A particle in a polyiamond of 29 triangles

·· ▼A ▲B ▼C ·· ·· ·· ··
▼D ▲E ▼F ▲G ▼H ▲I ▼J ▲K
·· ·· ▲L ▼M ▲N ▼O ▲P ▼Q
·· ▲R ▼S ▲T ▼U ▲V ▼W ··
▲X ▼Y ▲Z ▼a ▲b ▼c ·· ··

These equilateral triangles of side 1 are joined along their common edges. Bound the lowest eigenvalue λ₁ of the continuum −∇² with hard walls. How fast do the bounds converge?

Bounds are rounded outwards (lower ones down, upper ones up), and the tabulated levels μ are rounded down. Gaps and errors come from the printed numbers.

The area is 29√3/4, so Faber–Krahn gives λ₁ ≥ 1.446. Along the three lattice directions, chord lengths ℓ are at most (5, 4, 4) in G; (5, 4, 3) in M, N, U, V and c; (4, 4, 3) in H and I. Each chord costs at least π²/ℓ², |∇ψ|² is 2/3 of the three squared derivatives' sum, and no triangle, listed or not, has a smaller Σ1/ℓ² than the first, so λ₁ ≥ (2π²/3)(1/25 + 1/16 + 1/16) ≥ 1.085.

Crouzeix–Raviart functions are linear on each triangle and match only at edge midpoints. Their lowest level μ obeys μu = 16u − 4s, where s sums u over the other edges of an edge's two triangles. By Collatz–Wielandt, the largest s/u for any positive u on the 34 inner edges bounds μ from below:

edge | u | s | s/u ≤
AB | 11 | 11 + 26 = 37 | 3.364
BC | 11 | 11 + 26 = 37 | 3.364
BF | 26 | 11 + 11 + 23 + 46 = 91 | 3.500
DE | 7 | 23 | 3.286
EF | 23 | 26 + 7 + 46 = 79 | 3.435
FG | 46 | 26 + 23 + 45 + 68 = 162 | 3.522
GH | 45 | 46 + 68 + 42 = 156 | 3.467
GM | 68 | 46 + 45 + 58 + 90 = 239 | 3.515
HI | 42 | 45 + 35 + 67 = 147 | 3.500
IJ | 35 | 42 + 67 + 14 = 123 | 3.515
IO | 67 | 42 + 35 + 92 + 67 = 236 | 3.523
JK | 14 | 35 + 14 = 49 | 3.500
KQ | 14 | 14 + 35 = 49 | 3.500
LM | 58 | 68 + 46 + 90 = 204 | 3.518
LS | 46 | 58 + 38 + 66 = 162 | 3.522
MN | 90 | 68 + 58 + 92 + 98 = 316 | 3.512
NO | 92 | 67 + 90 + 98 + 67 = 322 | 3.500
NU | 98 | 90 + 92 + 86 + 77 = 345 | 3.521
OP | 67 | 67 + 92 + 35 + 42 = 236 | 3.523
PQ | 35 | 14 + 67 + 42 = 123 | 3.515
PW | 42 | 67 + 35 + 46 = 148 | 3.524
RS | 38 | 46 + 20 + 66 = 132 | 3.474
RY | 20 | 38 + 12 + 19 = 69 | 3.450
ST | 66 | 46 + 38 + 86 + 62 = 232 | 3.516
TU | 86 | 98 + 66 + 62 + 77 = 303 | 3.524
Ta | 62 | 66 + 86 + 33 + 33 = 218 | 3.517
UV | 77 | 98 + 86 + 46 + 41 = 271 | 3.520
VW | 46 | 42 + 77 + 41 = 160 | 3.479
Vc | 41 | 77 + 46 + 21 = 144 | 3.513
XY | 12 | 20 + 19 = 39 | 3.250
YZ | 19 | 20 + 12 + 33 = 65 | 3.422
Za | 33 | 62 + 19 + 33 = 114 | 3.455
ab | 33 | 62 + 33 + 21 = 116 | 3.516
bc | 21 | 41 + 33 = 74 | 3.524

So μ ≥ 16 − 4×74/21 = 40/21, from PW and bc. Liu's bound 1/λ₁ ≤ 1/μ + (0.1893h)² allows for what such functions miss on triangles of side h. With h = 1 it gives λ₁ ≥ 1.783. From above, take a continuous piecewise linear ψ with these values on the lattice with h = 1/2, where dots lie on the wall:

     ·   ·   ·   ·   ·
       ·   0   0   ·
 ·   ·   ·   1   ·   ·   ·   ·   ·
   ·   0   1   4   7   8   7   4   ·
     ·   ·   ·  10  14  14   9   4   ·
           ·  10  17  18  14   7   ·
         ·   9  17  20  17   9   ·
       ·   7  14  18  17  10   ·
     ·   4  10  13  13   9   ·
   ·   2   4   7   7   6   ·
 ·   ·   ·   ·   ·   ·   ·

With Σψ² = 4530 and Σψψ′ = 11821 over neighbouring pairs, λ₁ ≤ 32(13590 − 11821)/(13590 + 11821) ≤ 2.228. On finer meshes, the same two methods give:

h | edges | μ | lower | upper | gap/upper | time
1/2 | 155 | 2.0630 | 2.0255 | 2.2171 | 8.6% | 20 ms
1/4 | 658 | 2.097805 | 2.08799 | 2.14888 | 2.8% | 30 ms
1/8 | 2708 | 2.110126 | 2.10763 | 2.12829 | 0.97% | 80 ms
1/16 | 10984 | 2.1147349 | 2.114109 | 2.121610 | 0.35% | 0.8 s (also bounding λ₂ to λ₅)

Given λ₂ ≥ 4.15 from the last mesh, Lehmann–Goerisch with 1989 quartic functions narrows this to 2.117806 ≤ λ₁ ≤ 2.117836.

Against λ₁ ≈ 2.117821, halving h divides the lower bound's error by 3.09, 2.93 and 2.75 in turn, and the upper bound's by 3.20, 2.97 and 2.76. The widest corners are 300°, where ψ grows as r^(3/5), so the factor should tend to 2^(6/5) = 2.30 rather than 4.